Band minimum with Rashba spin–orbit coupling, in an oblique lattice with plane group p1

A spin-½ particle in the infinite plane has H = p² + 0.5 p₁σy − 0.5 p₂σx + V, where p₁ and p₂ are the components of −i∇ along ∇x and across it (on the side of ∇y), and

V = 0.4 C₁ + 0.2 C₂ − 0.3 C₃
C₁ = sin x
C₂ = sin y
C₃ = sin(x − y)

The coordinates are the phases bᵢ·r of the cell's reciprocal basis, so ∇² = ∂x² + 0.5∂x∂y + 1.5∂y², with energies in units of ħ²b₁²/2m. Reciprocal vectors G = (h, j) have integer entries, and |G|² = h² + 0.5hj + 1.5j². Bound its least energy E₁ over all Bloch vectors. Γ is the point k = 0.

Bounds are rounded outwards (lower ones down, upper ones up), and squared distances are rounded up. Percentages come from the printed numbers.

Term by term V ≥ −(0.4×1 + 0.2×1 + 0.3×1) = −0.9, and subdividing the cell proves V ≥ v = −0.79. First bound E₀, the least energy of p² + V, whose eigenfunction is positive and so fully symmetric.

function | t = p² | mean square
f₁ = 1 | 0 | 1
f₂ = sin x | 1 | 1/2
f₃ = cos y | 1.5 | 1/2
f₄ = sin y | 1.5 | 1/2
f₅ = cos(x − y) | 2 | 1/2
f₆ = sin(x − y) | 2 | 1/2
f₇ = cos(x + y) | 3 | 1/2
f₈ = cos 2x | 4 | 1/2
f₉ = cos(2x − y) | 4.5 | 1/2

C₁f₁ = f₂
C₂f₁ = f₄
C₃f₁ = f₆
Vf₁ = 0.4 f₂ + 0.2 f₄ − 0.3 f₆
C₁f₂ = (1/2) f₁ − (1/2) f₈
C₂f₂ = (1/2) f₅ − (1/2) f₇
C₃f₂ = (1/2) f₃ − (1/2) f₉
Vf₂ = 0.2 f₁ − 0.15 f₃ + 0.1 f₅ − 0.1 f₇ − 0.2 f₈ + 0.15 f₉

Orthogonal to f₁ and f₂, p² + V ≥ t + v ≥ 1 − 0.79 = 0.21. So E = −0.132 is a lower bound if the Schur complement of p² + V − E on f₁ and f₂ is nonnegative. Each other function lowers that by at most the product of its couplings over t + v − E, which leaves [[a, b], [b, c]], with
a = 0.132 − 0.02/0.842 − 0.045/1.342 ≥ 0.0747
c = 0.566 − 0.01125/0.842 − 0.005/1.342 − 0.005/2.342 − 0.02/3.342 − 0.01125/3.842 ≥ 0.5378
b = 0.2
As a > 0 and ac ≥ b², E₀ ≥ −0.132. From above, f₁ + u f₂ has energy (0.4 u + 0.5 u²)/(1 + 0.5 u²), and u = −0.37 gives E₀ ≤ −0.074. More functions give −0.11162 ≤ E₀ ≤ −0.11161.

Without V the least energy is min [p² − 0.5 |p|] = −0.0625, so E₁ ≥ −0.8525. Multiplying the minimizing spinor plane wave by that eigenfunction gives E₁ ≤ E₀ − 0.0625 ≤ −0.1741. Completing squares, H = (p₁ + 0.25σy)² + (p₂ − 0.25σx)² − 0.125 + V. A gauge field, even a matrix one, can't bring the kinetic energy below that of the spinor's modulus, so this diamagnetic inequality gives E₁ ≥ E₀ − 0.125 ≥ −0.2367. Or give a share s of p² to the spin terms and the rest to V, and add the two parts' least energies. These rows include the best of s = 0.1, 0.2, …, 0.9:

s | spin part ≥ | lattice part ≥ | E₁ ≥
0.3 | −0.2084 | −0.1541 | −0.3625
0.5 | −0.1250 | −0.2041 | −0.3291
0.7 | −0.0893 | −0.2933 | −0.3826

The equal energies at ±k (time reversal) leave 1/2 of the zone, a polygon with corners (3/23, −12/23), (−3/23, 12/23), (14/23, −10/23), (9/23, 10/23) and (9/23, −13/23). Keep 78 spinor waves, and use H ≥ p² − 0.5 |p| − 0.79 on the rest, with |p| ≥ |G| − max |k|, in a Schur complement at energy 0.6, to get a lower matrix. Cut the domain into cells, and let μ be the lower matrix's least eigenvalue at k, which is at most the lowest band there. For any point c, μ − |k − c|² is concave in k, so its least value at the corners bounds the whole cell. With rounded entries, eight triangles give E₁ ≥ −0.2421:

corners | μ there | c | squared distance to c | least difference
(0, 0), (−3/23, 12/23), (9/46, 5/23) | −0.1370, −0.0804, −0.1828 | (0.02, 0.22) | 0.0752, 0.1366, 0.0307 | −0.2170
(3/23, −12/23), (0, 0), (6/23, −1/23) | −0.0804, −0.1370, −0.1801 | (0.21, −0.22) | 0.1550, 0.0936, 0.0539 | −0.2354
(3/23, −12/23), (14/23, −10/23), (6/23, −1/23) | −0.0804, −0.0759, −0.1801 | (0.24, −0.23) | 0.1557, 0.1611, 0.0546 | −0.2370
(3/23, −12/23), (14/23, −10/23), (9/23, −13/23) | −0.0804, −0.0759, −0.0759 | (0.37, −0.48) | 0.0651, 0.0655, 0.0105 | −0.1455
(9/46, 5/23), (−3/23, 12/23), (9/23, 10/23) | −0.1828, −0.0804, −0.0759 | (0.13, 0.3) | 0.0119, 0.1128, 0.1132 | −0.1947
(6/23, −1/23), (0, 0), (9/23, 10/23) | −0.1801, −0.1370, −0.0759 | (0.22, 0.16) | 0.0597, 0.1044, 0.1662 | −0.2421
(6/23, −1/23), (1/2, 0), (9/23, 10/23) | −0.1801, −0.1371, −0.0759 | (0.31, 0.13) | 0.0519, 0.0491, 0.1584 | −0.2343
(6/23, −1/23), (14/23, −10/23), (1/2, 0) | −0.1801, −0.0759, −0.1371 | (0.37, −0.17) | 0.0291, 0.1306, 0.0713 | −0.2092

Ritz's value at about (0.009, 0.200), found by the bisection below, gives E₁ ≤ −0.190453. The slack is the distance to the best upper bound, as a share of E₀ − E₁ ≈ 0.0788. Now bisect the worst cell repeatedly, each half keeping its parent's bound if that is better. Here the corner values and distances aren't rounded.

method | E₁ ≥ | slack | time
diamagnetic | −0.2367 | 59% | –
sharing, s = 0.5 | −0.3291 | 176% | –
three triangles | −0.4875 | 377% | 18 ms
eight triangles | −0.2412 | 64% | 65 ms
30 triangles | −0.1972 | 8.6% | 0.3 s
120 triangles | −0.190518 | 0.082% | 1.2 s
500 triangles | −0.190454 | 0.0013% | 4.7 s

So −0.190454 ≤ E₁ ≤ −0.190453. At Γ the band is at least −0.1370, so the minimum isn't there. The spin terms gain between 1.26 and 1.27 times what they do without V. At other couplings:

spin–orbit terms times | E₀ − E₁ | without V | a near-best k
0.5 | [0.0197, 0.0198] | 0.0156 | (−0.02, 0.10)
1 | [0.0788, 0.0789] | 0.0625 | (0.01, 0.20)
1.5 | [0.1842, 0.1844] | 0.1406 | (0.35, 0.23)